A one-dimensional complex A₃B₃ with contact forces

The real line holds three bosons A of mass 9 and charge −1 and three bosons B of mass 2 and charge 1. H = Σpᵢ²/2mᵢ + Σgᵢⱼδ(xᵢ − xⱼ) over 15 pairs (ħ = 1), with the charges' products g(AA) = 1, g(AB) = −1 and g(BB) = 1. Is A₃B₃ stable, and where is the bottom E of its spectrum?

Decimal bounds are rounded outwards (lower ones down, upper ones up). Percentages come from the printed bounds.

A pair of reduced mass μ has the cusp exp(−κ|x|), with κ = −μg: κ(AA) = −1 × 9/2 = −9/2, κ(AB) = 1 × 18/11 = 18/11 and κ(BB) = −1 × 1 = −1. So AB is bound at −½ × 18/11 × 1 = −9/11.

Hall–Post: the internal kinetic energy is the sum of the pairs' relative ones with weights (mᵢ + mⱼ)/33, and each weight divides that pair's energy. Dropping the AA and BB repulsion leaves E ≥ −9 × (9/11)/(1/3) = −243/11 ≥ −22.0910.

Barta: E is at least the least Hψ/ψ of any positive ψ. The product ψ of the 15 cusps cancels every δ, and decays in each gap at the rate a = Σκ of the pairs spanning it. With vᵢ = −∂ᵢ ln ψ/mᵢ, the ten orderings up to reflection have
ordering | a | v | Hψ/ψ = −Σ½mv²
AAABBB | −45/11, 9/11, 162/11, 86/11, 32/11 | 5/11, −6/11, −17/11, 38/11, 27/11, 16/11 | −364/11
AABABB | −45/11, 9/11, −31/11, 86/11, 32/11 | 5/11, −6/11, 20/11, −13/11, 27/11, 16/11 | −20
AABBAB | −45/11, 9/11, −31/11, −49/11, 32/11 | 5/11, −6/11, 20/11, 9/11, −9/11, 16/11 | −1376/121
AABBBA | −45/11, 9/11, −31/11, −49/11, −45/11 | 5/11, −6/11, 20/11, 9/11, −2/11, −5/11 | −872/121
ABAABB | −45/11, −49/11, −31/11, 86/11, 32/11 | 5/11, 2/11, −2/11, −13/11, 27/11, 16/11 | −1880/121
ABABAB | −45/11, −49/11, −31/11, −49/11, 32/11 | 5/11, 2/11, −2/11, 9/11, −9/11, 16/11 | −76/11
ABABBA | −45/11, −49/11, −31/11, −49/11, −45/11 | 5/11, 2/11, −2/11, 9/11, −2/11, −5/11 | −332/121
ABBAAB | −45/11, −49/11, −31/11, −49/11, 32/11 | 5/11, 2/11, −9/11, 2/11, −9/11, 16/11 | −76/11
BAAABB | 32/11, −49/11, −31/11, 86/11, 32/11 | −16/11, 9/11, −2/11, −13/11, 27/11, 16/11 | −2384/121
BAABAB | 32/11, −49/11, −31/11, −49/11, 32/11 | −16/11, 9/11, −2/11, 9/11, −9/11, 16/11 | −1340/121
The least value, in AAABBB, proves E ≥ −364/11 ≥ −33.0910. The rate between AB and A₂B₂ is −49/11, so ψ is not normalizable and is no trial state.

The v need not be a gradient. Squaring ∂ᵢ + mᵢvᵢ proves E ≥ −max Σ½mv² whenever the separation speeds of two neighbours, before and after their exchange, add up to at least −2g: −2 for AA, 2 for AB and −2 for BB. The optimum rounds to this, with v reversed and negated in mirror images.
ordering | v | Σ½mv²
AAABBB | 0, 0, −0.62, 1.89, 0.89, 0 | 6.094
AABABB | 0, −0.75, 0.62, 0.11, 1.66, 0.66 | 6.1613
AABBAB | 0, −0.85, 0.94, −0.06, 0.39, 1.14 | 6.1225
AABBBA | 0, −0.75, 1.29, 0.29, −0.71, 0.54 | 6.09575
ABAABB | −0.5, −0.1, 0.53, −0.47, 1.55, 0.55 | 6.0981
ABABAB | −0.75, −0.31, −0.1, 0.48, 0.46, 1.51 | 6.13505
ABABBA | −0.74, −0.12, −0.16, 0.84, −0.16, 0.79 | 6.13345
ABBAAB | −0.62, 0.29, −0.71, 0.71, −0.25, 1.13 | 6.1446
BAAABB | −1.31, 0.29, 0, −0.49, 1.61, 0.61 | 6.1392
BAABAB | −1.27, 0.29, −0.64, 0.36, 0.26, 1.35 | 6.09085
In BAAABB, for instance, BA has 1.6 + 0.4 = 2 with ABAABB, AA has 2 × (−0.29) = −0.58, AA has 2 × (−0.49) = −0.98, AB has 2.1 − 0.1 = 2 with BAABAB and BB has 2 × (−1) = −2. Hence E ≥ −6.1613.

For an upper bound, let the rate in a gap depend freely on the two groups that it separates: a = 2.7 for A–A₂B₃, 2.5 for B–A₃B₂, 6.5 for A₂–AB₃, 2.2 for AB–A₂B₂, 6.3 for B₂–A₃B, 11.4 for A₃–B₃ and 3.5 for A₂B–AB₂.
ordering | probability, rounded to sum to 1 | v | Σ½mv² | contacts Σga
AAABBB | 0.0065 | −0.3, −19/45, −49/90, 2.55, 1.9, 1.25 | 14.22 | 2.7 + 6.5 − 11.4 + 6.3 + 2.5 = 6.6
AABABB | 0.0213 | −0.3, −19/45, 1.5, −14/45, 1.9, 1.25 | 9.065 | 2.7 − 6.5 − 3.5 − 6.3 + 2.5 = −11.1
AABBAB | 0.0611 | −0.3, −19/45, 1.5, 0.65, −1/30, 1.25 | 5.447 | 2.7 − 6.5 + 3.5 − 2.2 − 2.5 = −5
AABBBA | 0.0566 | −0.3, −19/45, 1.5, 0.65, −0.25, 0.3 | 4.347 | 2.7 − 6.5 + 3.5 + 2.2 − 2.7 = −0.8
ABAABB | 0.0630 | −0.3, 0.25, −13/90, −14/45, 1.9, 1.25 | 6.169 | −2.7 − 2.2 + 3.5 − 6.3 + 2.5 = −5.2
ABABAB | 0.1806 | −0.3, 0.25, −13/90, 0.65, −1/30, 1.25 | 2.551 | −2.7 − 2.2 − 3.5 − 2.2 − 2.5 = −13.1
ABABBA | 0.1672 | −0.3, 0.25, −13/90, 0.65, −0.25, 0.3 | 1.451 | −2.7 − 2.2 − 3.5 + 2.2 − 2.7 = −8.9
ABBAAB | 0.1806 | −0.3, 0.25, −0.65, 13/90, −1/30, 1.25 | 2.551 | −2.7 + 2.2 − 3.5 + 2.2 − 2.5 = −4.3
BAAABB | 0.0681 | −1.25, 1/30, −13/90, −14/45, 1.9, 1.25 | 7.269 | −2.5 + 2.2 + 3.5 − 6.3 + 2.5 = −0.6
BAABAB | 0.1950 | −1.25, 1/30, −13/90, 0.65, −1/30, 1.25 | 3.651 | −2.5 + 2.2 − 3.5 − 2.2 − 2.5 = −8.5
The unrounded entries give E ≤ −3.5746, and sums of 3, 8 and 24 such functions, which lack in–out correlation between identical particles, give −3.6359, −3.7031 and −3.7788 (1.5 s).

Against E ≤ −3.7788, relative gaps are 485% for Hall–Post, 776% for Barta and 62% for the unrounded v, whose bound is −6.1203 (40 ms). Dropping the AA repulsion lowers that to −8.317. Dropping the BB repulsion lowers that to −9.367.

The same bound on the fragments gives thresholds of at least −4.8988 for B + A₃B₂, at least −3.8621 for AB + A₂B₂, at least −3.6598 for A + A₂B₃, at least −3.1495 for A₂B + AB₂, at least −2.9339 for B₂ + A₃B, at least −1.4406 for A₂ + AB₃ and 0 for A₃ + B₃. The upper bound is not below the value for B + A₃B₂, so stability is left open.